Weighted cluster bounds for the t–J model on the square lattice with diagonal bonds at n = 7/8

Spin-½ electrons move on an infinite two-dimensional lattice, and the operators c are projected so that no site is doubly occupied. The bond vectors, in the lattice basis, are of two types:
  α (sides): (1,0), (0,1), with t = −1, J = 0.4
  β (diagonals): (1,1), (1,−1), with t = 0.3, J = 0.04
Each site has eight bonds.

  H = Σ_bonds [−t T_ij + J(S_i·S_j − (1/4) n_i n_j)],

with T_ij = Σ_σ (c†_iσ c_jσ + h.c.), n_i = n_i↑ + n_i↓ and S_i the spin at i. There are n = 7/8 electrons per site, and e is the ground-state energy per site. How well do clusters of 2 to 10 sites bound e from below?

Bounds are rounded outwards (lower ones down, upper ones up), and a tiny safety margin can shift even round values. Unless stated otherwise, gaps and percentages come from the printed numbers.

Single bonds. Sharing each site's terms equally among its bonds writes H − μ Σ n_i, with μ = 4.8, as a sum of two-site operators h.
  α, 2 per cell: h = T_12 + 0.4 S_1·S_2 − 0.1 n_1 n_2 − 0.6(n_1 + n_2). With N = 0 to 2 electrons the lowest levels are 0, −1.6 and −1.6.
  β, 2 per cell: h = −0.3 T_12 + 0.04 S_1·S_2 − 0.01 n_1 n_2 − 0.6(n_1 + n_2). The levels are 0, −0.9 and −1.24.
A cell has ⟨Σ n_i⟩ = 0.875, so e ≥ 2 × (−1.6) + 2 × (−1.24) + 4.8 × 0.875 = −1.4800.

Upper bounds come from trial states. Uncorrelated sites, filled at random, have energy −539/3200. A Fermi sea with one fixed spin direction on each site in a quadrupled cell (a net spin of 0.09 per site, densities that differ by up to 0.24 on equivalent sites) gives e ≤ −0.4410. Separate strips holding 13/16 of the bonds, in matrix-product states of bond dimension 120, give e ≤ −0.6632. A gap is the distance from a lower bound to −0.6632, relative to the energy −539/3200 + 0.6632 ≈ 0.4948 gained over the uncorrelated sites.

Anderson's clusters. Averaging a ground state over the lattice's symmetries keeps its energy and gives equivalent terms equal means. So if a cluster operator h has the same total coefficient, for each type of term, as one cell of H − μ Σ n_i, then e − 0.875μ = ⟨h⟩, which is at least the lowest level λ of h over all sectors of particle number and Sᶻ. Each bound has its own best μ, and a cluster's means refer to a mixture of the lowest states of h with the right density. The table gives the lower bound on e when each total is shared equally, and when the shares are optimized. Sites are named by position, so 10 is the site at (1,0).
row | sites | shape | bonds | largest sector | equal weights | optimized | gap | seconds
(a) | 00 01 10 | triangle | 2α 1β | 6 | −1.1352 | −1.1351 | 95% | <0.1
(b) | 00 01 10 11 | complete graph | 4α 2β | 12 | −0.9211 | −0.9211 | 52% | <0.1
(c) | 00 01 02 10 11 | five triangles | 5α 3β | 30 | −0.9266 | −0.8500 | 38% | 0.1
(d) | 00 01 02 10 11 12 | eight triangles | 7α 4β | 90 | −0.8856 | −0.8326 | 34% | 0.1
(e) | 01 02 10 11 12 20 21 | ten triangles | 8α 6β | 210 | −0.8758 | −0.8049 | 29% | 0.3
(f) | 00 01 02 10 11 12 21 | ten triangles | 8α 6β | 210 | −0.8966 | −0.8049 | 29% | 0.4
(g) | 00 01 02 10 11 12 20 21 | 13 triangles | 10α 7β | 560 | −0.8653 | −0.7960 | 27% | 1
(h) | 00 01 02 10 11 12 20 21 22 | 16 triangles | 12α 8β | 1680 | −0.8366 | −0.7877 | 25% | 1
(i) | 01 02 03 10 11 12 13 21 22 23 | 18 triangles | 13α 10β | 4200 | −0.8309 | −0.7805 | 24% | 14
With equal weights (c) and (f) each lose to some smaller cluster. Optimized, (e) with 7 sites beats every equal-weight row.

Number the sites as listed, from 1. Row (a) has bonds α 12 13, β 23. Its optimized weights, at μ = 4.28, round to
  h = 2(T_12 + T_13)/2 − 0.6 T_23 + 0.8(S_1·S_2 + S_1·S_3)/2 + 0.08 S_2·S_3 − 0.2(n_1 n_2 + n_1 n_3)/2 − 0.02 n_2 n_3 − 1.48 n_1 − 2.8(n_2 + n_3)/2.
With 0, 1, 2, … electrons the lowest levels are about 0.00, −3.18, −4.880, −4.880. The proved minimum gives e ≥ −4.8801 + 4.28 × 0.875 = −1.1351.

Row (d) has bonds α 12 14 23 25 36 45 56, β 15 24 26 35. Its optimized weights, at μ = 2.39, round to
  h = 1.39(T_12 + T_23 + T_45 + T_56)/4 + 0.35(T_14 + T_36)/2 + 0.26 T_25 − 0.6(T_15 + T_24 + T_26 + T_35)/4 + 0.55(S_1·S_2 + S_2·S_3 + S_4·S_5 + S_5·S_6)/4 + 0.25 S_2·S_5 + 0.08(S_1·S_5 + S_2·S_4 + S_2·S_6 + S_3·S_5)/4 − 1.05(n_1 n_2 + n_2 n_3 + n_4 n_5 + n_5 n_6)/4 + 0.38(n_1 n_4 + n_3 n_6)/2 + 0.47 n_2 n_5 − 0.02(n_1 n_5 + n_2 n_4 + n_2 n_6 + n_3 n_5)/4 − 1.19(n_1 + n_3 + n_4 + n_6)/4 − 1.2(n_2 + n_5)/2.
The levels are about 0.00, −1.40, −2.35, −2.77, −2.924, −2.923, −2.924. The proved minimum gives e ≥ −2.9241 + 2.39 × 0.875 ≥ −0.8329. A separate certificate, not shown, has less rounded coefficients, and its own minimum over all particle numbers gives −0.8326.

Row (h) has bonds α 12 14 23 25 36 45 47 56 58 69 78 89, β 15 24 26 35 48 57 59 68. In its certificate, at μ = 2.3, h is the sum over rows of the coefficient times the average of the operators.
operators | equal share | mean at equal shares (uncertified) | optimized coefficient, rounded
T_ij on α bonds, total 2:
  T_12, T_14, T_23, T_36, T_47, T_69, T_78, T_89 | 2/3 | −0.16 | 1.02
  T_25, T_45, T_56, T_58 | 1/3 | −0.24 | 0.98
T_ij on β bonds, total −0.6:
  T_15, T_35, T_57, T_59 | 1/2 | 0.15 | −0.37
  T_24, T_26, T_48, T_68 | 1/2 | 0.13 | −0.23
S_i·S_j on α bonds, total 0.8:
  S_1·S_2, S_1·S_4, S_2·S_3, S_3·S_6, S_4·S_7, S_6·S_9, S_7·S_8, S_8·S_9 | 2/3 | −0.32 | 0.06
  S_2·S_5, S_4·S_5, S_5·S_6, S_5·S_8 | 1/3 | −0.19 | 0.74
n_i n_j on α bonds, total −0.2:
  n_1 n_2, n_1 n_4, n_2 n_3, n_3 n_6, n_4 n_7, n_6 n_9, n_7 n_8, n_8 n_9 | 2/3 | 0.79 | −0.14
  n_2 n_5, n_4 n_5, n_5 n_6, n_5 n_8 | 1/3 | 0.65 | −0.06
S_i·S_j on β bonds, total 0.08:
  S_1·S_5, S_3·S_5, S_5·S_7, S_5·S_9 | 1/2 | 0.07 | 0.04
  S_2·S_4, S_2·S_6, S_4·S_8, S_6·S_8 | 1/2 | 0.08 | 0.04
n_i n_j on β bonds, total −0.02:
  n_1 n_5, n_3 n_5, n_5 n_7, n_5 n_9 | 1/2 | 0.70 | 0
  n_2 n_4, n_2 n_6, n_4 n_8, n_6 n_8 | 1/2 | 0.75 | −0.02
n_i, total −2.3:
  n_1, n_3, n_7, n_9 | 4/9 | 0.92 | −0.61
  n_2, n_4, n_6, n_8 | 4/9 | 0.86 | −1.1
  n_5 | 1/9 | 0.75 | −0.59
The levels are about 0.00, −1.09, −1.82, −2.15, −2.47, −2.64, −2.776, −2.801, −2.799, −2.800. The proved minimum gives e ≥ −2.8008 + 2.3 × 0.875 = −0.7883. A separate certificate with less rounded coefficients gives −0.7877. Equal weights let ⟨n_1⟩ exceed ⟨n_5⟩ by 0.17, and the optimum brings both to about 0.88.

Reweighting (h) gains 0.0489, or 28% of its gap at equal weights. By the unrounded bounds of separate runs, reweighting only S_i·S_j gives 74% of that gain, only n_i gives 49%, only n_i n_j gives 45% and only T_ij gives 16%. Reweighting all but S_i·S_j gives 59%, all but n_i gives 99%, all but n_i n_j gives over 99% and all but T_ij gives 91%.

The gap 0.1245 of (h) splits among the terms of H by the difference of their uncertified means:
term | coefficient per site | mean in the bound | in the best trial state | part of the gap
T_ij on α bonds | 2 | −0.17795 | −0.14759 | 0.0607
T_ij on β bonds | −0.6 | 0.11561 | 0.07096 | 0.0268
S_i·S_j on α bonds | 0.8 | −0.25288 | −0.20236 | 0.0404
n_i n_j on α bonds | −0.2 | 0.76360 | 0.76229 | 0.0003
S_i·S_j on β bonds | 0.08 | 0.09958 | 0.05175 | −0.0038
n_i n_j on β bonds | −0.02 | 0.76557 | 0.76274 | 0.0001

Result: −0.7805 ≤ e ≤ −0.6632, a gap of 24%. The lower bound comes from row (i), by a separate certificate that is not shown. The best mean-field energy found, −0.4410, is too high by 0.2222 to 0.3395.